A Delsarte–Yudin test of a cyclic code of length 11 and dimension 5 over GF(3) with all antipodes as a ground state of 1/r² on S²¹

N = 486 classical particles lie on the unit sphere in ℝ²², and r is the chord between two. The energy E sums 1/r² over all 117855 pairs, and E₀ is its minimum. The candidate is the sequences of length 11 over GF(3) that obey the linear recurrence with characteristic polynomial z⁵ + z⁴ + 2z³ + z² + 2, with each symbol replaced by a vertex of an equilateral triangle centred at 0 and the whole vector normalized, together with their negatives.

Bounds are rounded outwards (lower ones down, upper ones up). Unlike other decimals, differences from a bound (also as percentages) use its printed value, and shares of the slack are rounded so that they add up.

Words that differ in w places have the inner product 1 − (3/22)w. The code is linear, and listing it gives each word's partners as 132 at w = 6, 110 at w = 9. The negatives repeat each count with the opposite sign.

With t = x·y = 1 − r²/2, a pair has f(t) = 1/(2 − 2t). The zonal polynomials of S²¹ are P₁ = t, P₂ = (22t² − 1)/21, P₃ = (8t³ − t)/7, P₄ = (208t⁴ − 48t² + 1)/161, P₅ = (728t⁵ − 260t³ + 15t)/483, … Decimals are calculated from unrounded values, and then rounded.
t | partners n | f | P₂ | P₃ | P₄ | P₅
−1 | 1 | 1/4 | 1 | −1 | 1 | −1
−5/22 | 110 | 11/27 | 1/154 | 355/18634 | −0.0057416 | −0.0016528
−2/11 | 132 | 11/26 | −1/77 | 178/9317 | −5263/2357201 | −0.0027105
2/11 | 132 | 11/18 | −1/77 | −178/9317 | −5263/2357201 | 0.0027105
5/22 | 110 | 11/17 | 1/154 | −355/18634 | −0.0057416 | 0.0016528
So E/N = ½ Σ n f = 6032735/47736. The candidate's structure factors S_k = 1 + Σ n P_k are S₁ = 0, S₂ = 0, S₃ = 0, S₄ = 31590/214291, S₅ = 0, so it's a 3-design. Any configuration's S_k are sums of squares, and for h = Σ c_k P_k,
2E/N = 486c₀ − h(1) + Σ n (f − h) + Σ_(k≥1) c_k S_k.
A bound needs h ≤ f and c₁, c₂, … ≥ 0.

In an ideal 4-design, the 485 partners would have Σt = −1, Σt² = 232/11, Σt³ = −1, Σt⁴ = 155/88. Radau quadrature puts them at −1 and the roots of 5304t² + 20t − 221, that is at −1, −0.206, 0.2022, with weights 0.92, 240, 244.08. Let h touch f nearby. The divided differences of f at −1, −1/5, −1/5, 1/5, 1/5 are
order 0: 1/4, 5/12, 5/12, 5/8, 5/8
order 1: 5/24, 25/72, 25/48, 25/32
order 2: 25/144, 125/288, 125/192
order 3: 125/576, 625/1152
order 4: 625/2304
Newton's products expand as
t + 1 = 1 + P₁
(t + 1)(t + 1/5) = 27/110 + (6/5) P₁ + (21/22) P₂
(t + 1)(t + 1/5)² = 57/550 + (113/200) P₁ + (147/110) P₂ + (7/8) P₃
(t + 1)(t + 1/5)²(t − 1/5) = 109/22000 + (51/500) P₁ + (2667/7150) P₂ + (21/20) P₃ + (161/208) P₄
So h = 212801/405504 + (5225/9216) P₁ + (40775/73216) P₂ + (4375/9216) P₃ + (100625/479232) P₄. The slack f − h = (625/2304)(t + 1)(t + 1/5)²(t − 1/5)²/(1 − t) is nonnegative on [−1, 1). Hence E₀/N ≥ (486c₀ − h(1))/2 = (486 × 212801/405504 − 7/3)/2, and
126.3552 ≤ E₀/N ≤ 126.3771.

These bounds differ by 0.0219, which is 1.8% of the 1.25 saved over random positions. Of the slack, 5.8% comes from t = −5/22, 2.7% from t = −2/11, 5.7% from t = 2/11, 14.8% from t = 5/22 and 71.0% from S₄.

Lower degrees give 121.0 (degree 1, contacts at −0.002), 123.7 (degree 2, contacts at −1, 0.042) and 126.25 (degree 3, contacts at −0.232, 0.187).